Driven Jaynes–Cummings model with a Stark term: lowest level of a sector

A doublet (σz = ±1, σ₊ = σ₋† = |↑⟩⟨↓|) couples to an untruncated oscillator a. In units of a's quantum,
H = a†a + 0.5σz + 0.1σz a†a + 0.6(aσ₊ + a†σ₋) + 1.5(σ₊ + σ₋).
Enclose the lowest energy E among the states that H connects to |0,↓⟩ (no quanta).

Bounds, which may include a small safety margin, are rounded outwards (lower ones down, upper ones up). Gaps, misses and percentage errors come from the printed numbers.

aσ₊ annihilates |0,↓⟩, and σ₊ and a†σ₋ alternately generate |0,↓⟩, |0,↑⟩, |1,↓⟩, |1,↑⟩, |2,↓⟩, …. In this chain d(n) = ⟨n|H|n⟩ and β(n) = ⟨n−1|H|n⟩², counting sites from 0.
|j,↓⟩: d(2j) = j − 0.5 − 0.1j = 0.9j − 0.5, β(2j) = 0.36j.
|j,↑⟩: d(2j+1) = j + 0.5 + 0.1j = 1.1j + 0.5, β(2j+1) = 2.25.
Thus d = −0.5, 0.5, 0.4, 1.6, 1.3, 2.7, 2.2, 3.8, … and β = 0, 2.25, 0.36, 2.25, 0.72, 2.25, 1.08, 2.25, ….

For any weight q > 0, a link can lower the energy by at most qψ(n)² + (β/q)ψ(n−1)², by a completed square. So H ≥ diag R, with R(n) = d(n) − q(n) − β(n+1)/q(n+1) and q(0) = 0. The weights q(2j) = 0.9j and q(2j+1) = 2 give
R(2j) = 0.9j − 0.5 − 0.9j − 1.125 = −1.625,
R(2j+1) = 1.1j + 0.5 − 2 − 0.4 = 1.1j − 1.9.
So R = −1.625, −1.9, −1.625, −0.8, −1.625, … and E ≥ R(1) = −1.9.

Now keep sites 0 to 5 exact. For the tail, q(2j) = 0.8j and q(2j+1) = 2.5 give
R(2j) = 0.9j − 0.5 − 0.8j − 0.9 = 0.1j − 1.4,
R(2j+1) = 1.1j + 0.5 − 2.5 − 0.45 = 1.1j − 2.45.
Beyond site 5, R(n) ≥ R(6) = −1.1 ≥ x = −1.681, so there the pivots of H − x, eliminated inwards by p(n) = d(n) − x − β(n+1)/p(n+1), are at least q(n). From q(6) = 2.4, rounding down:
p(5): 4.381 − 1.08/2.4 → 3.931
p(4): 2.981 − 2.25/3.931 → 2.408
p(3): 3.281 − 0.72/2.408 → 2.981
p(2): 2.081 − 2.25/2.981 → 1.326
p(1): 2.181 − 0.36/1.326 → 1.909
p(0): 1.181 − 2.25/1.909 → 0.002
All are positive, so E ≥ −1.681. The state ψ = (50, −39, 18, −9, 3, −1) has Σψ² = 4436 and Σdψ² = −1250 + 760.5 + 129.6 + 129.6 + 11.7 + 2.7 = −215.9, and the links subtract 2(1950√2.25 + 702√0.36 + 162√2.25 + 27√0.72 + 3√2.25) ≥ 7233.2, so ⟨H⟩ ≤ (−215.9 − 7233.2)/4436 ≤ −1.679.

The coupling lowers the level by S = d(0) − E ≈ 1.18. Each row is a separate certificate, whose pivots keep more digits than the worked ones.
last site kept | lower (pivots) | upper (chain cut there) | gap/S | time
1 | −1.76 | −1.58 | 0.15 | 3 ms
2 | −1.692 | −1.643 | 0.042 | 3 ms
4 | −1.6804 | −1.6784 | 0.0017 | 3 ms
5 | −1.67946 | −1.67932 | 1.2e-4 | 3 ms
7 | −1.67941489 | −1.67941388 | 8.6e-7 | 7 ms
9 | −1.6794145909 | −1.6794145865 | 3.7e-9 | 3 ms

The bound −1.9 misses by 19% of S, of which 88% is ⟨R⟩ − R(1) and 12% the dropped squares. Uncertified, ⟨a†a⟩ ≈ 0.0942 and ⟨σz⟩ ≈ −0.269.

Second-order perturbation theory about site 0 gives −0.5 − 2.25/1 ≈ −2.750, which is too low by 91% of S. Fourth order adds (2.25/1²)(2.25/1 − 0.36/0.9) ≈ 4.163, and the sum, 1.413, is too high by 262% of S.

With the couplings scaled by λ, new round weights, and the miss and S taken from each row's upper bound:
λ | bound from the least R | E | its miss/S
0.25 | −0.6875 | [−0.6274, −0.6273] | 47%
0.5 | −0.9500 | [−0.9205, −0.9204] | 7.0%
1.5 | −2.750 | [−2.532, −2.531] | 11%
2 | −4.100 | [−3.442, −3.441] | 22%
3 | −7.25 | [−5.41, −5.40] | 38%